Four spins coupled to two boson modes

X and Z are Pauli matrices, a string is a product of them, and a₁ and a₂ annihilate bosons. Enclose the lowest eigenvalue E₀ of
  (a) H = −Z₁Z₂ + Z₁Z₃ − X₁ − 3X₂ − 4X₃ − X₄ + a₁†a₁ + (a₁ + a₁†)(2Z₁ + 2Z₃) + 4a₂†a₂ + (a₂ + a₂†)(−Z₃ − Z₄)
  (b) H = −2Z₁Z₂ − 2Z₁Z₃ − 2X₁ − X₂ − 2X₃ − 3X₄ + a₁†a₁ + (a₁ + a₁†)(Z₁ + 2Z₃) + 4a₂†a₂ + (a₂ + a₂†)(2Z₃ + Z₄)
  (c) H = −Z₁Z₂ + Z₁Z₃ − 3X₁ − 4X₂ − X₃ − X₄ + a₁†a₁ + (a₁ + a₁†)(Z₁ + Z₃) + a₂†a₂ + (a₂ + a₂†)(Z₃ + 2Z₄)
  (d) H = −Z₁Z₂ − Z₁Z₃ − X₁ − 4X₂ − 3X₃ − 4X₄ + 4a₁†a₁ + (a₁ + a₁†)(Z₁ + 2Z₃) + a₂†a₂ + (a₂ + a₂†)(Z₃ + Z₄)

Bounds are rounded outwards (lower ones down, upper ones up). Percentages come from the rounded numbers as printed.

(a) A mode of frequency ω that couples to a spin operator Q has ωa†a + (a + a†)Q = ω(a + Q/ω)†(a + Q/ω) − Q²/ω. The first term is nonnegative, and is dropped. Here Q²/ω is
  (2Z₁ + 2Z₃)²/1 = 8 + 8Z₁Z₃, for a₁
  (−Z₃ − Z₄)²/4 = 1/2 + (1/2)Z₃Z₄, for a₂
so H ≥ −17/2 + K, with K = −Z₁Z₂ − 7Z₁Z₃ − X₁ − 3X₂ − 4X₃ − X₄ − (1/2)Z₃Z₄. On any set of mutually anticommuting strings P, Σ⟨P⟩² ≤ 1, because the operator Σ⟨P⟩P has the mean Σ⟨P⟩² and squares to that same number. These inequalities can be added with weights. The weighted sets
  5 × {Z₁Z₂, X₂}
  3 × {Z₁Z₃, X₁}
  11 × {Z₁Z₃, X₃}
  2 × {X₄, Z₃Z₄}
add up to 5⟨Z₁Z₂⟩² + 14⟨Z₁Z₃⟩² + 3⟨X₁⟩² + 5⟨X₂⟩² + 11⟨X₃⟩² + 2⟨X₄⟩² + 2⟨Z₃Z₄⟩² ≤ 21. By Cauchy–Schwarz, with each squared coupling divided by its coefficient in that sum,
  ⟨K⟩² ≤ 21·(1/5 + 49/14 + 1/3 + 9/5 + 16/11 + 1/2 + (1/4)/2) = 14623/88,
so E₀ ≥ −21.3908.

For an upper bound, give the spins (⟨Z⟩, ⟨X⟩) = (−1, 0), (−0.28, 0.96), (−0.96, 0.28), (−0.6, 0.8), so that ⟨Q⟩ is −3.92 for a₁ and 1.56 for a₂. A coherent state with a = −⟨Q⟩/ω adds −⟨Q⟩²/ω, and ⟨H⟩ = −(−1)·(−0.28) + (−1)·(−0.96) − 3·0.96 − 4·0.28 − 0.8 − 15.3664 − 0.25·2.4336 = −20.0948.

Hence −21.3908 ≤ E₀ ≤ −20.0948, a gap of 6.4% of the trial energy's depth below the mean over all spin states with no bosons (at 0).

(b) Here Q²/ω is
  (Z₁ + 2Z₃)²/1 = 5 + 4Z₁Z₃, for a₁
  (2Z₃ + Z₄)²/4 = 5/4 + Z₃Z₄, for a₂
so H ≥ −25/4 + K, with K = −2Z₁Z₂ − 6Z₁Z₃ − 2X₁ − X₂ − 2X₃ − 3X₄ − Z₃Z₄. The weighted sets
  1 × {Z₁Z₂, X₁}
  3 × {Z₁Z₂, X₂}
  5 × {Z₁Z₃, X₁}
  6 × {Z₁Z₃, X₃}
  5 × {X₄, Z₃Z₄}
add up to 4⟨Z₁Z₂⟩² + 11⟨Z₁Z₃⟩² + 6⟨X₁⟩² + 3⟨X₂⟩² + 6⟨X₃⟩² + 5⟨X₄⟩² + 5⟨Z₃Z₄⟩² ≤ 20. By Cauchy–Schwarz,
  ⟨K⟩² ≤ 20·(4/4 + 36/11 + 4/6 + 1/3 + 4/6 + 9/5 + 1/5) = 5240/33,
so E₀ ≥ −18.8512.

For an upper bound, give the spins (⟨Z⟩, ⟨X⟩) = (−0.96, 0.28), (−0.8, 0.6), (−1, 0), (−0.28, 0.96), so that ⟨Q⟩ is −2.96 for a₁ and −2.28 for a₂. Then ⟨H⟩ = −2·(−0.96)·(−0.8) − 2·(−0.96)·(−1) − 2·0.28 − 0.6 − 3·0.96 − 8.7616 − 0.25·5.1984 = −17.5572.

Hence −18.8512 ≤ E₀ ≤ −17.5572, a gap of 7.4% of the trial energy's depth below the mean over all spin states with no bosons (at 0).

(c) Here Q²/ω is
  (Z₁ + Z₃)²/1 = 2 + 2Z₁Z₃, for a₁
  (Z₃ + 2Z₄)²/1 = 5 + 4Z₃Z₄, for a₂
so H ≥ −7 + K, with K = −Z₁Z₂ − Z₁Z₃ − 3X₁ − 4X₂ − X₃ − X₄ − 4Z₃Z₄. The weighted sets
  4 × {Z₁Z₂, X₂}
  3 × {Z₁Z₃, X₁}
  2 × {X₃, Z₃Z₄}
  2 × {X₄, Z₃Z₄}
add up to 4⟨Z₁Z₂⟩² + 3⟨Z₁Z₃⟩² + 3⟨X₁⟩² + 4⟨X₂⟩² + 2⟨X₃⟩² + 2⟨X₄⟩² + 4⟨Z₃Z₄⟩² ≤ 11. By Cauchy–Schwarz,
  ⟨K⟩² ≤ 11·(1/4 + 1/3 + 9/3 + 16/4 + 1/2 + 1/2 + 16/4) = 1661/12,
so E₀ ≥ −18.7651.

For an upper bound, give the spins (⟨Z⟩, ⟨X⟩) = (0.6, 0.8), (0.28, 0.96), (1, 0), (1, 0), so that ⟨Q⟩ is 1.6 for a₁ and 3 for a₂. Then ⟨H⟩ = −0.6·0.28 + 0.6 − 3·0.8 − 4·0.96 − 2.56 − 9 = −17.368.

Hence −18.7651 ≤ E₀ ≤ −17.368, a gap of 8.0% of the trial energy's depth below the mean over all spin states with no bosons (at 0).

(d) Here Q²/ω is
  (Z₁ + 2Z₃)²/4 = 5/4 + Z₁Z₃, for a₁
  (Z₃ + Z₄)²/1 = 2 + 2Z₃Z₄, for a₂
so H ≥ −13/4 + K, with K = −Z₁Z₂ − 2Z₁Z₃ − X₁ − 4X₂ − 3X₃ − 4X₄ − 2Z₃Z₄. The weighted sets
  4 × {Z₁Z₂, X₂}
  1 × {Z₁Z₃, X₁}
  3 × {Z₁Z₃, X₃}
  4 × {X₄, Z₃Z₄}
add up to 4⟨Z₁Z₂⟩² + 4⟨Z₁Z₃⟩² + ⟨X₁⟩² + 4⟨X₂⟩² + 3⟨X₃⟩² + 4⟨X₄⟩² + 4⟨Z₃Z₄⟩² ≤ 12. By Cauchy–Schwarz,
  ⟨K⟩² ≤ 12·(1/4 + 4/4 + 1 + 16/4 + 9/3 + 16/4 + 4/4) = 171,
so E₀ ≥ −13/4 − 3√19 ≥ −16.3267.

For an upper bound, give the spins (⟨Z⟩, ⟨X⟩) = (−0.96, 0.28), (−0.28, 0.96), (−0.96, 0.28), (−0.6, 0.8), so that ⟨Q⟩ is −2.88 for a₁ and −1.56 for a₂. Then ⟨H⟩ = −(−0.96)·(−0.28) − (−0.96)·(−0.96) − 0.28 − 4·0.96 − 3·0.28 − 4·0.8 − 0.25·8.2944 − 2.4336 = −13.8576.

Hence −16.3267 ≤ E₀ ≤ −13.8576, a gap of 18% of the trial energy's depth below the mean over all spin states with no bosons (at 0).